Temple and Schur bounds for Fe₄ as a sulfide-bridged cubane

Site 1 is Fe³⁺ (s = 5/2); sites 2, 3, 4 are Fe²⁺ (s = 2). H = Σ J Sᵢ·Sⱼ over 6 bonds (model values, cm⁻¹):
J = 150 on 1–3, 1–4
J = 100 on 1–2
J = 50 on 2–3, 3–4
J = 45 on 2–4
Bound E(S), the lowest energy of total spin S, and find the ground state's spin.

Bounds are rounded outwards (lower ones down, upper ones up), and the squared elements w and the terms of Schur's sum are rounded up. Errors and differences come from the printed numbers.

With S(…) summing spins, H is H₀ = 45 S₂·S₄ + 50 S(2,4)·S₃ + 150 S₁·S(2,3,4) plus V = −50 S₁·S₂. If S(2,4) and S(2,3,4) have spins a and b, H₀ has Kambe's levels ε = −2.5 a(a+1) − 50 b(b+1) + 75 S(S+1) − 1076.25. Also −50 S₁·S₂ ≥ −50×(5/2)×2 = −250.

By Weyl, a sector's nth level is at least its nth ε − 250; ρ is this bound for n = 2. Its first Kambe state has ⟨H⟩ = η ≥ E, where each bond of V adds J × projection factors × the dot product of the groups it joins. V's squared elements w to other states follow from 6j symbols, and only nonzero ones are listed. Temple gives E ≥ η − Σw/(ρ − η) if η < ρ. The Schur complement gives E ≥ L if L < ρ and Σ w/(ε − 250 − L) ≤ η − L.

S = 7/2, 18 multiplets: (a, b) = (4, 6) at ε = −2045, (4, 5) at −1445, (3, 5) at −1425, (4, 4) at −945, …
  η = −2045 − 50×(1/3)×(−35/2) = −5260/3, between −1753.34 and −1753.33, and ρ = −1695.
  To (4, 5) at −1445: w = 50²×455/792 < 1437
  To (3, 5) at −1425: w = 50²×455/264 < 4309
  Temple: E ≥ −1753.34 − 5746/58.33 ≥ −1851.9.
  Schur: L = −1801.1 works, as 1437/106.1 + 4309/126.1 ≤ 13.55 + 34.18 = 47.73 ≤ 47.76.

S = 5/2, 18 multiplets: (a, b) = (4, 5) at ε = −1970, (3, 5) at −1950, (4, 4) at −1470, (3, 4) at −1450, …
  η = −1970 − 50×(11/30)×(−15) = −1695, and ρ = −2200.
  To (3, 5) at −1950: w = 50²×3/4 = 1875
  To (4, 4) at −1470: w = 50²×7/8 = 2187.5
  To (3, 4) at −1450: w = 50²×11/8 = 3437.5
  Temple fails, as η ≥ ρ.
  Schur: L = −2203.8 works, as 1875/3.8 + 2187.5/483.8 + 3437.5/503.8 ≤ 493.43 + 4.53 + 6.83 = 504.79 ≤ 508.8.

S = 3/2, 15 multiplets: (a, b) = (4, 4) at ε = −1845, (3, 4) at −1825, (2, 4) at −1810, (4, 3) at −1445, …
  η = −1845 − 50×(17/40)×(−25/2) = −1579.375, and ρ = −2075.
  To (3, 4) at −1825: w = 50²×2475/1792 < 3453
  To (4, 3) at −1445: w = 50²×1485/1792 < 2072
  To (3, 3) at −1425: w = 50²×12375/12544 < 2467
  Temple fails, as η ≥ ρ.
  Schur: L = −2082.1 works, as 3453/7.1 + 2072/387.1 + 2467/407.1 ≤ 486.34 + 5.36 + 6.06 = 497.76 ≤ 502.725.

S = 1/2, 9 multiplets: (a, b) = (4, 3) at ε = −1670, (3, 3) at −1650, (2, 3) at −1635, (1, 3) at −1625, …
  η = −1670 − 50×(13/24)×(−10) = −8395/6, between −1399.17 and −1399.16, and ρ = −1900.
  To (3, 3) at −1650: w = 50²×625/336 < 4651
  To (4, 2) at −1370: w = 50²×25/72 < 868.1
  To (3, 2) at −1350: w = 50²×25/56 < 1117
  Temple fails, as η ≥ ρ.
  Schur: L = −1909.3 works, as 4651/9.3 + 868.1/289.3 + 1117/309.3 ≤ 500.11 + 3.01 + 3.62 = 506.74 ≤ 510.13.

Diagonalization certifies −1765.6145 ≤ E(7/2) ≤ −1765.6144. Errors from that upper end, relative to η − E ≈ −1753.33 + 1765.6144 = 12.2844, with Schur and Ritz keeping the lowest Kambe states exactly:
  Weyl: ≥ −2295 (4309%)
  Temple: ≥ −1851.9 (702%)
  1 state: ≥ −1801.1 (289%), ≤ −1753.33 (100%)
  2 states: ≥ −1795.2 (241%), ≤ −1756.0 (78%)
  3 states: ≥ −1765.87 (2.1%), ≤ −1765.09 (4.3%)
  5 states: ≥ −1765.78 (1.3%), ≤ −1765.31 (2.5%)
  9 states: ≥ −1765.6161 (0.014%), ≤ −1765.6079 (0.053%)

For other spins Weyl gives E(9/2) ≥ −1620 from (4, 6), E(11/2) ≥ −795 from (4, 6), E(13/2) ≥ 180 from (4, 6), and no less for the rest. That leaves S = 1/2, 3/2, 5/2 and 7/2 open. With every sector diagonalized, E(5/2) ≤ −1778.63 and any other spin has E ≥ −1765.6145, so 5/2 is lowest, by at least 13.0155 cm⁻¹.